An angle-dependent inverse-square term in two dimensions

(a) In polar coordinates in two dimensions, let K = −∇² − 1/r + V(θ)/r² with V = 2 − (1/2) cos θ (ħ²/2m = 1). Decide whether K is bounded below, and if so enclose its lowest energy E₀.
(b) As in (a), with V = 3 − 2 cos θ.
(c) As in (a), with V = 4 − 4 cos θ.

Bounds are rounded outwards (lower ones down, upper ones up). Gaps and percentages come from the rounded numbers as printed.

(a) Let Λ be the lowest level of the angular operator H = −d²/dθ² + V. The radial problem has Λ/r², so by Hardy's inequality K is bounded below if Λ > 0, and not if Λ < 0. The ground state of H has no node, so work among states even in θ. With c = cos θ ∈ [−1, 1], V = 2 − c/2.

For real W(θ), integrating ‖ψ′ + Wψ‖² by parts gives H = A†A + U, with A = d/dθ + W and U = V + W′ − W². As A†A ≥ 0, Λ ≥ inf U, and a number lies under U if the difference can be written with no negative term. With W = (bc + a) sin θ, U = b²c⁴ + 2abc³ + (a² − b² + 2b)c² + (−2ab + a − 1/2)c − a² − b + 2, and inf U is largest near a = 0.444 and b = −0.0703. For W = (9/20 − 3c/40) sin θ,
  W′ = −3c²/20 + 9c/20 + 3/40 and W² = −9c⁴/1600 + 27c³/400 − 63c²/320 − 27c/400 + 81/400
  U = 9c⁴/1600 − 27c³/400 + 3c²/64 + 7c/400 + 749/400
  U − 187/100 = (c + 1/6)²[(1 − c)(51/800 − 9c/1600) + 7/3200] + (1/256)(c − 49/150)² + 161/640000 ≥ 0
so Λ ≥ 187/100 = 1.87.

Take ψ = 1 + 5c/12, so that ψ′ = −(5/12) sin θ. Averaging over the normalized measure, ⟨cⁿ⁺²⟩/⟨cⁿ⟩ = (n + 1)/(n + 2) and odd moments vanish, so ⟨c²⟩ = 1/2. Then
  norm = ⟨25c²/144 + 5c/6 + 1⟩ = 25/288 + 1 = 313/288
  kinetic = ⟨−25c²/144 + 25/144⟩ = −25/288 + 25/144 = 25/288
  potential = ⟨−25c³/288 − 5c²/72 + 7c/6 + 2⟩ = −5/144 + 2 = 283/144
and Λ ≤ (25/288 + 283/144)/(313/288) = 591/313 < 1.888179.

So K is bounded below. Its Friedrichs extension has E₀ = −1/(1 + 2√Λ)², which increases with Λ: E₀ ≥ −1/(1 + 2√(187/100))² = −1/(1 + √187/5)² > −0.071686 and E₀ ≤ −1/(1 + 2√(591/313))² < −0.071178.

So −0.071686 ≤ E₀ ≤ −0.071178, a gap of 0.71% of the binding energy. Numerically (uncertified) E₀ ≈ −0.0712330. On the same scale the lower bound misses it by 0.64%, and the upper by 0.077%.

(b) With c = cos θ ∈ [−1, 1], V = 3 − 2c.

With W = (bc + a) sin θ, U = b²c⁴ + 2abc³ + (a² − b² + 2b)c² + (−2ab + a − 2)c − a² − b + 3, and inf U is largest near a = 1.12 and b = −0.221. For W = (11/10 − c/5) sin θ,
  W′ = −2c²/5 + 11c/10 + 1/5 and W² = −c⁴/25 + 11c³/25 − 117c²/100 − 11c/25 + 121/100
  U = c⁴/25 − 11c³/25 + 77c²/100 − 23c/50 + 199/100
  U − 19/10 = (1 − c)(c − 1/2)²(9/25 − c/25) ≥ 0
so Λ ≥ 19/10 = 1.9.

Take ψ = 1 + 7c/5 + 3c²/5, so that ψ′ = (−6c/5 − 7/5) sin θ. Averaging over the normalized measure, ⟨cⁿ⁺²⟩/⟨cⁿ⟩ = (n + 1)/(n + 2) and odd moments vanish, so ⟨c²⟩ = 1/2 and ⟨c⁴⟩ = 3/8. Then
  norm = ⟨9c⁴/25 + 42c³/25 + 79c²/25 + 14c/5 + 1⟩ = 27/200 + 79/50 + 1 = 543/200
  kinetic = ⟨−36c⁴/25 − 84c³/25 − 13c²/25 + 84c/25 + 49/25⟩ = −27/50 − 13/50 + 49/25 = 29/25
  potential = ⟨−18c⁵/25 − 57c⁴/25 − 32c³/25 + 97c²/25 + 32c/5 + 3⟩ = −171/200 + 97/50 + 3 = 817/200
and Λ ≤ (29/25 + 817/200)/(543/200) = 1049/543 < 1.93187.

So K is bounded below. Its Friedrichs extension has E₀ = −1/(1 + 2√Λ)², which increases with Λ: E₀ ≥ −1/(1 + 2√(19/10))² = −1/(1 + √190/5)² > −0.07086 and E₀ ≤ −1/(1 + 2√(1049/543))² < −0.06999.

So −0.07086 ≤ E₀ ≤ −0.06999, a gap of 1.2% of the binding energy. Numerically (uncertified) E₀ ≈ −0.070046. On the same scale the lower bound misses it by 1.2%, and the upper by 0.080%.

(c) With c = cos θ ∈ [−1, 1], V = 4 − 4c.

With W = (bc + a) sin θ, U = b²c⁴ + 2abc³ + (a² − b² + 2b)c² + (−2ab + a − 4)c − a² − b + 4, and inf U is largest near a = 1.66 and b = −0.333. For W = (33/20 − 13c/40) sin θ,
  W′ = −13c²/20 + 33c/20 + 13/40 and W² = −169c⁴/1600 + 429c³/400 − 4187c²/1600 − 429c/400 + 1089/400
  U = 169c⁴/1600 − 429c³/400 + 3147c²/1600 − 511c/400 + 641/400
  U − 53/40 = (1 − c)[(c − 2/3)²(6959/30000 − 169c/1600) + (23763/40000)(c − 434/801)²] ≥ 0
so Λ ≥ 53/40 = 1.325.

Take ψ = 1 + 2c + c², so that ψ′ = (−2c − 2) sin θ. Averaging over the normalized measure, ⟨cⁿ⁺²⟩/⟨cⁿ⟩ = (n + 1)/(n + 2) and odd moments vanish, so ⟨c²⟩ = 1/2 and ⟨c⁴⟩ = 3/8. Then
  norm = ⟨c⁴ + 4c³ + 6c² + 4c + 1⟩ = 3/8 + 3 + 1 = 35/8
  kinetic = ⟨−4c⁴ − 8c³ + 8c + 4⟩ = −3/2 + 4 = 5/2
  potential = ⟨−4c⁵ − 12c⁴ − 8c³ + 8c² + 12c + 4⟩ = −9/2 + 4 + 4 = 7/2
and Λ ≤ (5/2 + 7/2)/(35/8) = 48/35 < 1.37143.

So K is bounded below. Its Friedrichs extension has E₀ = −1/(1 + 2√Λ)², which increases with Λ: E₀ ≥ −1/(1 + 2√(53/40))² > −0.09171 and E₀ ≤ −1/(1 + 2√(48/35))² < −0.08952.

So −0.09171 ≤ E₀ ≤ −0.08952, a gap of 2.4% of the binding energy. Numerically (uncertified) E₀ ≈ −0.090596. On the same scale the lower bound misses it by 1.2%, and the upper by 1.2%.